Partition function of an Ising spin glass on the complete bipartite graph K(4,5)

Spins σ = ±1 on sites a to i have H = −ΣJσσ′ over 20 bonds.
J = 1: af, ag, ah, bf, bh, cf, cg, ch, df, dg, di
J = −1: ae, ai, be, bg, bi, ce, ci, de, dh
Bound ln Z at kT = 2.

Bounds are rounded outwards (lower ones down, upper ones up), and the gaps between them come from the printed numbers.

As a trial state, keep only the tree af, ah, bf, bi, ce, cf, cg, de. Correlations multiply along it, with t = tanh(1/2) = 0.4621, so the other bonds' J⟨σσ⟩ are: ae via fc, t³; ag via fc, t³; ai via fb, t³; be via fc, t³; bg via fc, −t³; bh via fa, t³; ch via fa, t³; ci via fb, t³; df via ec, t³; dg via ec, t³; dh via ecfa, −t⁵; di via ecfb, −t⁵. Gibbs–Bogoliubov adds (8t³ − 2t⁵)/T to 9 ln 2 + 8 ln cosh(1/2), so ln Z ≥ 7.572. Retuning the tree's correlations gives 8.474, with af moving most, to 0.98.

If a random tree contains each bond with probability ρ, then H is the mean of tree models with couplings J/ρ, and convexity bounds ln Z from above. With the three trees
af, ag, bi, ce, cg, ch, ci, de
ae, ai, bg, bh, ce, df, dg, di
af, ag, ah, be, bf, cf, dh, di
equally likely, ln Z ≤ 9 ln 2 + (16/3) ln cosh(3/2) + (8/3) ln cosh(3/4) ≤ 11.490. Over all 32,000 spanning trees, ρ is the effective resistance: 2/5 on every bond. That gives 11.325.

Any n sites can hold Σρ ≤ n − 1, and within that limit the best ρ evens out |J|/ρ. The densest part is the whole graph, with Σ|J| = 20 for eight tree bonds. So ln Z ≤ 9 ln 2 + 8 ln cosh(5/4) ≤ 11.325, whatever the signs.

Splitting Z by the relative signs of some spins merges them into one, which feels the sum of their fields. Each line bounds one branch's ln Z with its own best ρ, after any constant ΣJσσ′/T among the merged spins.
a = d: field −2e + 2f + 2g; 8 ln 2 + 5 ln cosh(6/5) + 2 ln cosh(1) ≤ 9.3812
a = −d: field 2h − 2i; 8 ln 2 + 7 ln cosh(1) ≤ 8.5817
a = d = b: field −3e + 3f + g + h − i; 7 ln 2 + 2 ln cosh(3/2) + 4 ln cosh(1) ≤ 8.299
a = d = −b: field −e + f + 3g − h + i; 7 ln 2 + ln cosh(3/2) + 5 ln cosh(9/10) ≤ 7.507
a = −d = b: field −e + f − g + 3h − 3i; 7 ln 2 + 2 ln cosh(3/2) + 4 ln cosh(1) ≤ 8.299
a = −d = −b: field e − f + g + h − i; 7 ln 2 + 6 ln cosh(5/6) ≤ 6.732
a = d = b = c: field −4e + 4f + 2g + 2h − 2i; 6 ln 2 + 2 ln cosh(2) + 3 ln cosh(1) ≤ 8.1103
a = d = b = −c: field −2e + 2f; 6 ln 2 + 2 ln cosh(1) ≤ 5.0265
a = d = −b = c: field −2e + 2f + 4g; 6 ln 2 + ln cosh(2) + 2 ln cosh(1) ≤ 6.3515
a = d = −b = −c: field 2g − 2h + 2i; 6 ln 2 + 3 ln cosh(1) ≤ 5.4603
a = −d = b = c: field −2e + 2f + 4h − 4i; 6 ln 2 + 2 ln cosh(2) + 2 ln cosh(1) ≤ 7.6765
a = −d = b = −c: field −2g + 2h − 2i; 6 ln 2 + 3 ln cosh(1) ≤ 5.4603
a = −d = −b = c: field 2g + 2h − 2i; 6 ln 2 + 3 ln cosh(1) ≤ 5.4603
a = −d = −b = −c: field 2e − 2f; 6 ln 2 + 2 ln cosh(1) ≤ 5.0265
The table sums Z over the branches, giving each its own retuned tree for the lower bound. The spins are picked greedily for the upper bound, in an untimed search. Gaps are relative to ln Z − 9 ln 2, which by enumeration is 2.625.
spins merged | ln Z ≥ | ln Z ≤ | gap | time
ad | 8.691 | 9.753 | 40% | 0.08 s
adb | 8.780 | 9.278 | 19% | 0.1 s
adbc | 8.863 | 8.864 | 0.038% | 0.02 s

Of 60 rings of 4 bonds, 26 are frustrated. Enumeration gives the levels −14 (×2), −12 (×4), −10 (×6), −8 (×16), … and ln Z = 8.863. Bethe's choice ρ = 1 gives 8.641, which the bounds already show to be too low. At other temperatures, without branching, ln Z is bounded as follows.
T | tree ≥ | exact | reweighted ≤
8 | 6.30 | 6.40 | 6.63
4 | 6.52 | 6.88 | 7.71
1 | 14.87 | 15.00 | 20.75
1/2 | 28.72 | 28.73 | 40.70